Error bounds on the quadrupole moment Θ_xx of benzofurazan

Benzofurazan, C₆H₄N₂O, has the SMILES c1ccc2nonc2c1, whose order numbers its heavy atoms. It is held planar, with these (y, z) in Å and their images under y → −y: C1 (−0.72, −1.47), C3 (1.45, −0.32), C4 (0.72, 0.91), N5 (1.14, 2.16), O6 (0, 2.91). Hydrogens lie on the outer bisectors, with C–H = 1.09 Å. Ĥ is the Coulomb Hamiltonian of 8 of its 10 valence π electrons (54 electrons in all are frozen) in 8 orbitals: π₂² π₃² π₄² π₅² of Hartree–Fock (RHF) in cc-pVDZ, and the 4 virtual π combinations closest to the STO-3G space. Its rounded integrals define a finite-basis problem, not the continuum one. Energies are in mEh, with totals counted from E(RHF) = −413.207 Eh. The Fock levels are π₂ −528, π₃ −458 (24% each on N5 and N7), π₄ −397 (20% on O6), π₅ −337 (23% each on C3 and C9), π₆ 96 (20% each on N5 and N7), π₇ 244 (22% each on C1 and C2), π₈ 256 (21% each on C3 and C9) and π₉ 439 (18% each on C4 and C8). Percentages are uncertified weights of orbitals on atoms and, below, of vectors in excitations i → a of the RHF determinant (only the largest are listed).

ψ is the lowest of 900 ¹A₁ states (in C₂v), and A is the quadrupole moment Θ_xx, ½Σq(3x² − r²) over all charges q, about the centre of nuclear charge (in ea₀²). Operators are projected on these states. Atomic orbitals are the valence STO-3G functions, projected on all valence π orbitals, inactive ones included, and Löwdin-orthogonalized. Enclose ⟨A⟩ in ψ from the means E, a and standard deviations σ, Δ of Ĥ, A in trial states φ: configuration interaction with at most a given number of unpaired electrons, the seniority. A sharp floor under the second level may be used. Bounds are rounded outwards. Widths are taken from the printed bounds; other table entries, intermediate steps and diagnostics use unrounded values.

As an exception, ratios quoted in the text come from the printed numbers. Bounds on sin θ and the margin after ± are rounded up, and the worst-case cos θ down.

The one-electron matrix of A has the rounded eigenvalues 0.31, 0.93, 4.11, 4.17, 5.67, 7.01, 7.29, 7.93, and the nuclei and frozen electrons add −37.33. Filling the unrounded ones from either end with 4 pairs gives A₋ = −18.3 ≤ A ≤ A₊ = 18.5. Shell by shell, RHF gives −37.330 (nuclei and frozen electrons) + 2×4.111 (π₂) + 2×3.574 (π₃) + 2×4.707 (π₄) + 2×5.151 (π₅) ≈ −2.24. The determinant's Δ² = 2×2.31² (π₄ → π₈) + 2×2.23² (π₃ → π₇) + 2×2.06² (π₂ → π₆) + 2×1.22² (π₃ → π₉) + 2×1.11² (π₅ → π₉) + 2×0.747² (π₄ → π₆) + … ≈ 6.14², and its σ² = 270² is 9.0% π₃ π₅ → π₆ π₈, 7.2% π₄ π₅ → π₆ π₇ and 4.8% π₂ π₄ → π₆ π₈. The second ¹A₁ level (41% π₄ → π₆), rounded down, is β = 153. A verified Cholesky factorization of Ĥ − β plus a rank-one term proves that only ψ lies below it (this step needs the whole matrix, and is not timed below).

Write ψ = φ cos θ + χ sin θ, with χ ⊥ φ. Any admixture of levels above β adds to the spread of φ's energy, so (Temple, Eckart) tan θ ≤ σ/(β − E), which for seniority 4 is 51.82/(153 + 95.5): at worst, sin θ = 0.2042 and cos θ = 0.9789. If B ⪰ 0 has mean b in φ, Cauchy–Schwarz gives ⟨B⟩ ≥ ⟨ψ|B|φ⟩²/b ≥ (b cos θ − Δ sin θ)²/b for a positive bracket (Weinhold). Here a = −1.99 and Δ = 5.096. For B = A + 18.3 the bracket is 16.31×0.9789 − 5.096×0.2042 = 14.93, so ⟨A⟩ ≥ −18.3 + 14.93²/16.31 ≈ −4.7. For B = 18.5 − A the bracket is 20.49×0.9789 − 5.096×0.2042 = 19.02, so ⟨A⟩ ≤ 18.5 − 19.02²/20.49 ≈ 0.9. Without Δ, the bound a ± (A₊ − A₋) sin θ = −1.99 ± 7.52 is 2.7 times as wide.

The same steps for each trial state, with the milliseconds taken to find it, give:
φ | dimension | ms | E | σ | a | Δ | sin θ ≤ | lower | upper
RHF | 1 | <0.1 | 0.0 | 270 | −2.24 | 6.14 | 0.870 | −17.9 | 17.4
seniority 0 | 70 | 0.4 | −24.7 | 248 | −2.20 | 5.96 | 0.813 | −17.1 | 16.0
seniority 2 | 310 | 3 | −32.1 | 234 | −2.18 | 5.86 | 0.784 | −16.5 | 15.3
seniority 4 | 766 | 39 | −95.5 | 51.8 | −1.99 | 5.10 | 0.205 | −4.7 | 0.9
seniority 6 | 886 | 59 | −96.2 | 39.9 | −1.98 | 5.08 | 0.159 | −4.0 | 0.1

Every interval contains the RHF value, −2.24, so the direction of the correlation shift is not decided. The sign of ⟨A⟩ is left open. The width at seniority 6 is 15 times 0.271, the distance from RHF's −2.242 to the uncertified true −1.971.

Diagonalization (uncertified) gives E₀ = −97.00 and ⟨A⟩ = −1.971, and locates the slack. For some of the trial states, the table compares the bound on sin θ that an exact E₀ would allow with the true value, and then shows what the error χ is made of and how much it changes ⟨A⟩:
φ | E − E₀ | Eckart's √((E − E₀)/(β − E₀)) | true sin θ | χ | cosine of χ and (A − a)φ | linear term, sin 2θ ⟨χ, Aφ⟩ | ⟨A⟩ − a
seniority 4 | 1.5 | 0.079 | 0.032 | 64% quadruples | 0.062 | 0.020 | 0.022
seniority 6 | 0.84 | 0.059 | 0.022 | 94% quadruples | 0.030 | 0.0067 | 0.0078

At seniority 6, the bound on sin θ is 7.2 times the truth: it allows for an error only 250 above E₀, while the root-mean-square excitation is 1790. For seniority 6, (A − a)φ is 87% singles and χ mainly quadruples, and taking the two as parallel overstates the linear term 33-fold.

With seniority 6's sin θ ≤ 0.159, other observables are bounded too:
observable | range | RHF | a | Δ | lower | upper
C4–C8 π bond order, ½(u†v + v†u) summed over spin, for their atomic p_x orbitals u and v | [−0.85, 1] | 0.42 | 0.43 | 0.449 | 0.25 | 0.58
dipole moment μ_z, Σqz over all charges q, about the centre of nuclear charge (in D) | [−51.1, 47.3] | −4.9 | −4.9 | 7.20 | −8.3 | −1.3